Random isotopes in a harmonic diamond lattice: the zero-point energy

Atoms of mass 1 on the infinite diamond lattice have one displacement x each. A site has 4 neighbours. A bond costs ½K(x_i − x_j)², with K = 1. Independently, with probability 1/5, each atom has its mass multiplied by 4.
Bound the quantum ground-state energy per atom, e, with ħ = 1.

Bounds and ranges, including those in percent, are rounded outwards (lower ends down, upper ends up). Gaps and other percentages come from the printed bounds.

Let ξ = 1 or 1/4 be the factor on an atom's inverse mass, so that ξ_k = ⟨ξᵏ⟩ = 0.85, 13/16, 0.803125, 205/256, 4097/5120. With D the force-constant matrix in mass-weighted coordinates, e = ½ tr √D per atom. This is 0.96175 to 0.96181 if every ξ = 1, and 0.48087 to 0.48091 if every ξ = 1/4. It is jointly concave in the ξ's and, as a trace norm, jointly convex in their square roots. By Jensen's inequality, the uniform crystal with ξ = 0.85 gives e ≤ 0.8868, and that with ξ = 0.81 = ⟨√ξ⟩² gives e ≥ 0.8655. The latter is also the energy of two pure domains, up to rounding.

At most μ₀ = 1 mode per atom can have ω > 0. The moments μ_k = tr Dᵏ per atom are sums over closed walks on the atoms. Staying has the weight 4/m, and stepping along a bond −K/m. Using one atom j times brings a factor ξ_j:
μ₁ = 4ξ₁ = 3.4
μ₂ = 16ξ₂ + 4ξ₁² = 15.89
μ₃ = 64ξ₃ + 48ξ₁ξ₂ = 84.55
μ₄ = 256ξ₄ + 256ξ₁ξ₃ + 132ξ₂² + 24ξ₁²ξ₂ = 480.989375
μ₅ = 1024ξ₅ + 1280ξ₁ξ₄ + 1360ξ₂ξ₃ + 240ξ₁²ξ₃ + 240ξ₁ξ₂² = 2852.036875

Now 2e sums ω over the modes, and μ_k sums ω²ᵏ. By Hölder's inequality, e ≤ ½√(μ₀μ₁) ≤ 0.9220 and e ≥ ½√(μ₁³/μ₂) ≥ 0.7863. Polynomials that are nonnegative for ω ≥ 0 and have no odd power beyond ω, summed over the modes, do better:
(ω − 1.5)²(ω − 2.5)²(ω² + 8ω + 19.75) = ω⁶ − 20.75ω⁴ + 238.1875ω² − 480ω + 277.734375 ≥ 0, so 960e ≤ 277.734375μ₀ + 238.1875μ₁ − 20.75μ₂ + μ₃, or e ≤ 0.8776.
ω(ω − 1.5)²(ω − 2.5)²(316ω³ + 2528ω² + 7201ω + 7680) = 316ω⁸ − 5597ω⁶ + 36387.25ω⁴ − 129135.9375ω² + 108000ω ≥ 0, so 216000e ≥ 129135.9375μ₁ − 36387.25μ₂ + 5597μ₃ − 316μ₄, or e ≥ 0.8430.

Such polynomials with n double roots need the moments up to μ_2n, and the best roots are Gauss nodes. The moments are exact, from an expansion in the fluctuations of ξ with the listed number of terms.
n | μ_2n/μ_(2n−1) | terms | e ≥ | e ≤ | gap/upper bound | seconds from n − 1 to n
2 | 5.69 | 112 | 0.843 | 0.875 | 3.7% | 0.002
3 | 6.10 | 730 | 0.8576 | 0.8690 | 1.3% | 0.004
4 | 6.35 | 4366 | 0.8630 | 0.8676 | 0.53% | 0.01
5 | 6.53 | 25504 | 0.86507 | 0.86718 | 0.24% | 0.06
6 | 6.67 | 146724 | 0.86583 | 0.86701 | 0.14% | 0.4
7 | 6.78 | 833780 | 0.86621 | 0.86692 | 0.082% | 4
In all, 0.86621 ≤ e ≤ 0.86692.

The random mixture lies 0.06% to 0.16% above two pure domains, so zero-point motion strictly favours demixing. At other probabilities, with n = 6 or the domains for the lower bound:
probability | μ₁ | μ₂ | e ≥ | e ≤ | excess over domains
0.1 | 3.7 | 17.9225 | 0.91366 (domains) | 0.91455 | at most 0.098%
0.25 | 3.25 | 14.890625 | 0.84189 | 0.84317 | 0.03% to 0.20%
0.5 | 2.5 | 10.0625 | 0.72179 | 0.72343 | 0.05% to 0.30%
0.75 | 1.75 | 5.515625 | 0.60109 (domains) | 0.60278 | at most 0.29%
0.9 | 1.3 | 2.9225 | 0.52895 (domains) | 0.52990 | at most 0.18%